Beyond T2 with three-electron density matrices: BCl, (10e, 8o)

The bond length is set to 1.72 Å. H is the Coulomb Hamiltonian of 10 electrons in the 8 natural orbitals of a ¹A₁ CASSCF/cc-pVDZ solution, with 6 inner orbitals (4 a₁, 1 b₁, 1 b₂) kept full. This finite model is defined by its integrals in double precision, and its lower bounds say nothing about the continuum.

Orbitals (C2v labels; main atomic weights):
1 (a₁): Cl 3sσ
2 (b₁), 3 (b₂): Cl 3pπ
4 (a₁): σ; Cl 3p 75%, B 2p 15%
5 (a₁): σ on B; B 2s 76%, B 2p 22%
6 (b₁), 7 (b₂): B 2pπ
8 (a₁): σ*; B 2p 39%, Cl 3p 21%, non-valence 22%

The determinant Φ with occupations |22222000⟩ lies at −484.1351 hartree. E is H's lowest singlet eigenvalue, in millihartree (mEh) from there, and −E will be called the correlation energy. How much of the gap that the two-electron conditions leave do the four three-electron conditions close, and which of them matter?

Energy bounds are rounded outwards (lower ones down, upper ones up). The gaps and percentages that follow come from the printed numbers, except the last sentence's shares, which are rounded to add up to 100%.

⟨H⟩ is linear in the one- and two-electron density matrices (the moments), so its minimum under conditions that every state obeys is a lower bound, here certified in interval arithmetic. The minimizing moments are called the optimum. With annihilators a, occupations n = a†a and their total N, ⟨B†B⟩ ≥ 0 for any linear combination B of monomials aa (D), a†a† (Q) or a†a (G). For aaa (T1) or a†aa (T2), the three-electron terms cancel in ⟨B†B + BB†⟩ ≥ 0. The moments are spin-invariant, and obey the sum rules ⟨X(N − 10)⟩ = ⟨XS_z⟩ = 0 for X = 1 or a†a.

Full CI (328 ¹A₁ functions) gives a state Ψ with the leading weights |22222000⟩ 0.922, |22220200⟩ 0.028, |22220020⟩ 0.028, |22202002⟩ 0.0042, |21212101⟩ 0.0039, |22112011⟩ 0.0039. Ψ proves E ≤ −62.1924 and is numerically exact, so a lower bound's gap to that is its own slack. With two-electron moments alone:
conditions | E ≥ | gap | gap over −E | seconds
DQG | −67.23 | 5.0376 | 8.1% | 0.2
DQG+T1 | −64.62 | 2.4276 | 3.9% | 0.5
DQG+T1+T2 | −62.3704 | 0.1780 | 0.29% | 2.4

T1 and T2 each ask only that a sum of two squares be positive. With three-electron moments as further unknowns, each square can be held positive alone: ⟨B†B⟩ ≥ 0 for B of type aaa (D3) and a†a†a† (Q3), which add up to T1, and a†aa (E3) and a†a†a (F3), which add up to T2. The sum rules, now also with X = a†a†aa, tie the 120 electron triples to the 45 pairs. The unknowns grow from 352 to 4,488, and the new conditions are matrices of these sizes, by spatial symmetry.
operators | a₁ | a₂ | b₁ | b₂
D3, Q3, spin 1/2 | 52 | 32 | 42 | 42
D3, Q3, spin 3/2 | 12 | 16 | 14 | 14
E3, F3, spin 1/2 | 160 | 96 | 128 | 128
E3, F3, spin 3/2 | 64 | 48 | 56 | 56

Each line below adds some of them to DQG+T1+T2. An eigenvalue is the least value of a condition's mean square over B with coefficients of norm 1, and the last column has those below −10⁻⁵ of the conditions left out, at the optimum found. That optimum is uncertified. Its three-electron moments do not enter ⟨H⟩ and need not be unique, so one violated inequality can sometimes be mended at no cost, even where the whole condition cannot.
added | E ≥ | gap over −E | share of the DQG+T1+T2 gap closed | seconds | eigenvalues
D3 and Q3 | −62.3680 | 0.28% | 1.3% | 91 | E3 −0.0025, F3 −0.0035
E3 | −62.3079 | 0.19% | 35% | 85 | Q3 −0.00046, F3 −0.0010
F3 | −62.2152 | 0.037% | 87% | 82 | D3 −0.00010, E3 −0.00030
E3 and F3 | −62.1990 | 0.011% | 96% | 99 | –
all four | −62.1981 | 0.0092% | 97% | 94 | –

With D3 and Q3, the optimum violates F3, for example on orbitals 4 [σ], 5 [σ on B] and 8 [σ*]. Take B₁ = a†₅↑a†₈↑a₄↓ and B₂ = a†₄↑a†₈↑a₅↓.
rounded mean of | Ψ | optimum
B₁†B₁ = n₄↓(1−n₅↑)(1−n₈↑) = n₄↓ − n₄↓n₅↑ − n₄↓n₈↑ + n₄↓n₅↑n₈↑ | 0.05660 | 0.05689
B₂†B₂ = (1−n₄↑)n₅↓(1−n₈↑) | 0.00019 | 0.00005
B₁†B₂ = −(1−n₈↑)a†₄↑a†₄↓a₅↓a₅↑ | −0.00298 | −0.00315
In the last column the cross term's size exceeds the Cauchy–Schwarz limit √(0.05689×0.00005) = 0.00169. For B = B₁ + 12B₂, ⟨B†B⟩ = 0.05689 + 144×0.00005 − 24×0.00315 = −0.01151, against 0.01244 in Ψ. T2 lets this pass, because the optimum's ⟨BB†⟩ is about 0.055, which makes up for it. Imposing this 2×2 block alone gains next to nothing.

With E3, the optimum violates F3, for example on orbitals 1 [Cl 3sσ] and 2, 3 [Cl 3pπ]. Take B₁ = a†₂↑a†₃↑a₁↓ and B₂ = a†₁↑a†₃↑a₂↓.
rounded mean of | Ψ | optimum
B₁†B₁ = n₁↓(1−n₂↑)(1−n₃↑) = n₁↓ − n₁↓n₂↑ − n₁↓n₃↑ + n₁↓n₂↑n₃↑ | 0.00059 | 0.00052
B₂†B₂ = (1−n₁↑)n₂↓(1−n₃↑) | 0.00001 | −0.00005
B₁†B₂ = −(1−n₃↑)a†₁↑a†₁↓a₂↓a₂↑ | 0.00000 | 0.00032
The last column's −0.00005 for B₂ is already impossible, and the cross term makes it worse. For B = B₁ − 2B₂, ⟨B†B⟩ = 0.00052 − 4×0.00005 − 4×0.00032 = −0.00096, against 0.00063 in Ψ. T2 lets this pass, because the optimum's ⟨BB†⟩ is about 0.021, which makes up for it. Imposing this 2×2 block alone gains next to nothing.

The optima can be compared with Ψ. In this selection, n with no arrow counts both spins, and S is an orbital's spin.
rounded mean of | Ψ | all four | DQG+T1+T2 | DQG
n₁ | 1.999 | 1.999 | 1.999 | 1.999
n₂, n₃ | 1.990 | 1.990 | 1.989 | 1.986
n₄ | 1.981 | 1.981 | 1.981 | 1.979
n₅ | 1.882 | 1.882 | 1.882 | 1.865
n₆, n₇ | 0.068 | 0.068 | 0.068 | 0.080
n₈ | 0.022 | 0.022 | 0.023 | 0.025
a†₆↑a†₆↓a₅↓a₅↑ | −0.163 | −0.163 | −0.163 | −0.179
a†₈↑a†₈↓a₄↓a₄↑ | −0.067 | −0.067 | −0.067 | −0.075
a†₆↑a†₆↓a₂↓a₂↑ | −0.030 | −0.030 | −0.031 | −0.037
S₄·S₈ | −0.006 | −0.006 | −0.006 | −0.005
S₂·S₆ | −0.006 | −0.006 | −0.006 | −0.005

So −62.1981 ≤ E ≤ −62.1924. The three-electron conditions divide the gap by about 0.1780/0.0057 = 31, for 39 times the run time. What is left is the sum of the certificate's squares in Ψ. In the one found, before rounding, F3 holds 58%, E3 holds 35% and Q3 holds 7%.